Temple's bound by hand for the lowest Pᵉ level of charges −1, −1, +4 with masses 5, 1, 45

Particles 1, 2 and 3 have charges −1, −1, +4 and masses 5, 1, 45, and move in continuous space. With ħ = 1,
H = p₁²/10 + p₂²/2 + p₃²/90 − 4/r₁ − 4/r₂ + 1/r₁₂,
where r₁ and r₂ are measured from particle 3 and p₃ = −p₁ − p₂.
The Pᵉ sector has L = 1 and even parity. It has no s orbitals, so its continuum starts at E∞ = −9, the 2p energy of the pair (1, 3), whose reduced mass is 4.5. Enclose its lowest level E₁ with a single exponential, relative to the binding energy B = E∞ − E₁.

Bounds are rounded outwards (lower ones down, upper ones up). Gaps and the final percentages come from the printed numbers.

Removing the recoil. Particle 3's kinetic energy and a share of particle 1's attraction form a hydrogenic problem, with no s wave in this sector, so p₃²/90 − 0.4/r₁ ≥ −45 × 0.4²/8. That leaves an atom with a fixed centre:
H ≥ H′ = p₁²/10 + p₂²/2 − 3.6/r₁ − 4/r₂ + 1/r₁₂ − 0.9

The next level. Removing the positive term 1/r₁₂ lowers the first levels to −11 (2p2p), −89/9 (2p3p) and −9.5 (2p4p). On 2p2p and 2p3p, r₁₂ has the matrix D ≈ [1.286, −0.4338; −0.4338, 3.141], and by Cauchy–Schwarz 1/r₁₂ is at least the operator that is D⁻¹ on them and 0 elsewhere (Bazley's projection). Adding D⁻¹ to their energies gives [−10.184398, 0.112642; 0.112642, −9.554962], with eigenvalues −10.2039 and −9.5354. 2p4p and the higher states stay put, so, rounding down, E₂ ≥ −9.536. With no level in between, (H − E₁)(H + 9.536) ≥ 0, which is Temple's E₁ ≥ ⟨H⟩ − σ²/(−9.536 − ⟨H⟩) for a state with ⟨H⟩ < −9.536 and variance σ².

An uncorrelated function. Take φ = A exp(−9r₁ − 1.5r₂), with wⱼ = xⱼ + iyⱼ, A = w₁z₂ − z₁w₂ and θᵢ the angle at particle i:
Hφ/φ = −10.15 − 14/(15r₂) + 1/r₁₂ − 0.3 cos θ₃.
Here ⟨1/r₂⟩ = 0.75, ⟨1/r₁₂⟩ = 24579/33614 and ⟨cos θ₃⟩ = 0, so ⟨H⟩ ≈ −10.150000 − 0.700000 + 0.731213 = −10.118787, which rounds up to −10.11878. Also ⟨1/r₁₂²⟩ ≈ 0.70036, ⟨1/r₂²⟩ = 0.75, ⟨1/(r₂r₁₂)⟩ = 13635/19208, ⟨cos² θ₃⟩ = 0.2 and ⟨cos θ₃/r₁₂⟩ = 603/16807. The covariances of 1/r₂, 1/r₁₂ and cos θ₃ are
[0.18750, 0.16145, 0; 0.16145, 0.16569, 0.035878; 0, 0.035878, 0.20000].
Weighted by the coefficients in Hφ/φ, the diagonal gives 0.1633 + 0.1657 + 0.0180 and the cross terms −0.3229, so σ² ≈ 0.0241. Subtracting 0.0241/0.58278 gives −10.1602 ≤ E₁ ≤ −10.11878.

For scale, a separate calculation with 111 Hylleraas terms gives −10.1202581 ≤ E₁ ≤ −10.1202564, whose upper end gives B ≈ 1.12. These are several choices of exp(−αr₁ − βr₂ + γr₁₂), some tuned on a coarse grid:
choice | α, β, γ | E₁ ≤ | σ² | E₁ ≥ | gap/B
hydrogenic | 9, 1.9565…, 0 | −10.0177 | 0.2504 | −10.538 | 0.46
tuned for ⟨H⟩ at γ = 0 | 9, 1.5, 0 | −10.11878 | 0.0241 | −10.1602 | 0.037
tuned for Temple at γ = 0 | 9, 1.5, 0 | −10.11878 | 0.0241 | −10.1602 | 0.037
tuned for ⟨H⟩ | 9, 1.5, 0 | −10.11878 | 0.0241 | −10.1602 | 0.037
tuned for Temple | 9, 1.5, 0 | −10.11878 | 0.0241 | −10.1602 | 0.037
exact cusps | 9, 1.9565…, 5/12 | −10.0907 | 0.248 | −10.538 | 0.40

One more term, ψ = (1 + t f) A exp(−9r₁ − 1.5r₂), with t chosen for the lower bound:
f | t | E₁ ≤ | σ² | E₁ ≥ | gap/B
r₁₂² | −0.013 | −10.1178 | 0.02213 | −10.1559 | 0.034
r₁r₂ cos θ₃ | 0.04 | −10.1193 | 0.0190 | −10.1519 | 0.029
r₂² | 0.047 | −10.1084 | 0.02732 | −10.1562 | 0.043
The table leaves out f = r₁₂, (r₁ − r₂)², r₁r₂, r₁, r₂ and (r₁₂ − r₂), each of which removes under 3% of the lower bound's error. For f = r₁r₂ cos θ₃, in Lehmann's form, E₁ ≥ −9.536 + ‖(H + 9.536)ψ‖²/⟨ψ|H + 9.536|ψ⟩ ≈ −9.536 − (0.3638 − 0.2253t + 2.818t²)/(0.5828 + 0.03033t − 0.3821t²), which at t = 0.04 is at least −10.1519.

Measured from −10.1202564, that function's upper bound is 0.085% of B higher and its lower bound 2.8% lower, against 79% without repulsion. Bazley's small matrix itself gives E₁ ≥ −10.204, which is 7.5% lower.